Three particles on a line with contact forces, of masses 2, 6 and 3

In the 1D continuum (ħ = 1), three particles with masses 2, 6 and 3 have
H = p₁²/4 + p₂²/12 + p₃²/6 − 3δ(x₁₂) − 2δ(x₁₃) − 2δ(x₂₃).
E is the bottom of the spectrum at zero total momentum. Here xᵢⱼ = xᵢ − xⱼ.

Final and intermediate bounds are rounded outwards (lower ones down, upper ones up). Percentage gaps come from the printed bounds.

1. Pairs. If the momentum k is conjugate to a separation x, the lowest level of ak² − gδ(x) is −g²/(4a). A sum of such terms is at least the sum of their minima, and repulsions can be dropped. If each particle splits its kinetic energy equally among its pairs, they get a = 1/6, 5/24, 1/8, and E ≥ −(9/(1/6) + 4/(5/24) + 4/(1/8))/4 = −26.3.

2. Better shares. Each of these momenta is conjugate to its pair's separation, and is squared using p₁ + p₂ + p₃ = 0:
k₁₂ = 0.7p₁ − 0.3p₂, k₁₂² = 0.7p₁² + 0.3p₂² − 0.21p₃²
k₁₃ = p₁/2 − p₃/2, k₁₃² = p₁²/2 − p₂²/4 + p₃²/2
k₂₃ = p₂/3 − 2p₃/3, k₂₃² = −2p₁²/9 + p₂²/3 + 2p₃²/3
The kinetic energy is at least 0.261k₁₂² + 0.211k₁₃² + 0.173k₂₃², term by term:
p₁²: 0.7·0.261 + (1/2)·0.211 − (2/9)·0.173 ≤ 1/4
p₂²: 0.3·0.261 − (1/4)·0.211 + (1/3)·0.173 ≤ 1/12
p₃²: −0.21·0.261 + (1/2)·0.211 + (2/3)·0.173 ≤ 1/6
So E ≥ −(9/0.261 + 4/0.211 + 4/0.173)/4 ≥ −19.15.

3. Local energy. The kinks of ψ = exp(−0.1(45|x₁₂| + 24|x₁₃| + 40|x₂₃|)) cancel every δ. With the particles in a given order, ψ decays along each gap at a rate that sums the coefficients across it. Let Q = Σ (change of rate at a particle)²/(its mass). With rates in units of 0.1, Hψ/ψ = −0.005Q. Up to symmetry the orders are
123: rates 69, 64; Q = 69²/2 + 5²/6 + 64²/3 = 3750
132: rates 69, 85; Q = 69²/2 + 16²/3 + 85²/6 = 3670
213: rates 85, 64; Q = 85²/6 + 21²/2 + 64²/3 = 2790
By Barta's inequality the worst order, 123, gives E ≥ −0.005·3750 = −18.75.

4. The same ψ as a trial state. An order's weight is its relative multiplicity (1 unless marked) over the product of its rates:
Σ weights = 1/4416 + 1/5865 + 1/5440 ≤ 0.00058078,
Σ weights·Q = 3750/4416 + 3670/5865 + 2790/5440 ≥ 1.9877,
so E ≤ −0.005·1.9877/0.00058078 ≤ −17.11.

Result: −18.75 ≤ E ≤ −17.11. Relative to the trial state's total binding, 17.11, the gaps are 53.7% (equal shares), 11.9% (tuned shares) and 9.6% (local energy). Orders equivalent to 123 hold 39.0% of ψ².

The same argument bounds each pair of fragments. Their largest Q add up to one of these values, each shown for one split:
23 and 1: 40²/6 + 40²/3 = 800
13 and 2: 24²/2 + 24²/3 = 480
12 and 3: 45²/2 + 45²/6 = 1350
So the break-up threshold is at least −0.005·1350 = −6.75, and the cluster is bound by at least 10.36.

Second case. Three particles with masses 3, 6 and 2 have
H = p₁²/6 + p₂²/12 + p₃²/4 − 3δ(x₁₂) − δ(x₁₃) − 4δ(x₂₃).

1. Pairs. If each particle splits its kinetic energy equally among its pairs, they get a = 1/8, 5/24, 1/6, and E ≥ −(9/(1/8) + 1/(5/24) + 16/(1/6))/4 = −43.2.

2. Better shares. Each of these momenta is conjugate to its pair's separation, and is squared using p₁ + p₂ + p₃ = 0:
k₁₂ = 0.8p₁ − p₂/5, k₁₂² = 0.8p₁² + p₂²/5 − 0.16p₃²
k₁₃ = p₁/2 − p₃/2, k₁₃² = p₁²/2 − p₂²/4 + p₃²/2
k₂₃ = p₂/5 − 0.8p₃, k₂₃² = −0.16p₁² + p₂²/5 + 0.8p₃²
The kinetic energy is at least 0.217k₁₂² + 0.083k₁₃² + 0.303k₂₃², term by term:
p₁²: 0.8·0.217 + (1/2)·0.083 − 0.16·0.303 ≤ 1/6
p₂²: 0.2·0.217 − (1/4)·0.083 + 0.2·0.303 ≤ 1/12
p₃²: −0.16·0.217 + (1/2)·0.083 + 0.8·0.303 ≤ 1/4
So E ≥ −(9/0.217 + 1/0.083 + 16/0.303)/4 ≥ −26.59.

3. Local energy. The kinks of ψ = exp(−1.2(5|x₁₂| + |x₁₃| + 5|x₂₃|)) cancel every δ. With rates in units of 1.2, Hψ/ψ = −0.72Q. Up to symmetry the orders are
123: rates 6, 6; Q = 6²/3 + 6²/2 = 30
132: rates 6, 10; Q = 6²/3 + 4²/2 + 10²/6 = 110/3
213: rates 10, 6; Q = 10²/6 + 4²/3 + 6²/2 = 40
By Barta's inequality the worst order, 213, gives E ≥ −0.72·40 = −28.8.

4. The same ψ as a trial state.
Σ weights = 1/36 + 1/60 + 1/60 = 11/180 ≤ 0.061112,
Σ weights·Q = 30/36 + (110/3)/60 + 40/60 = 19/9 ≥ 2.1111,
so E ≤ −0.72·2.1111/0.061112 ≤ −24.87.

Result: −26.59 ≤ E ≤ −24.87. Relative to the trial state's total binding, 24.87, the gaps are 73.7% (equal shares), 6.9% (tuned shares) and 15.8% (local energy). Orders equivalent to 213 hold 27.3% of ψ², and those equivalent to 123, with the largest weight, hold 45.5%.

The same argument bounds each pair of fragments. Their largest Q add up to one of these values, each shown for one split:
23 and 1: 5²/6 + 5²/2 = 50/3
13 and 2: 1²/3 + 1²/2 = 5/6
12 and 3: 5²/3 + 5²/6 = 25/2
So the break-up threshold is at least −0.72·(50/3) = −12, and the cluster is bound by at least 12.87.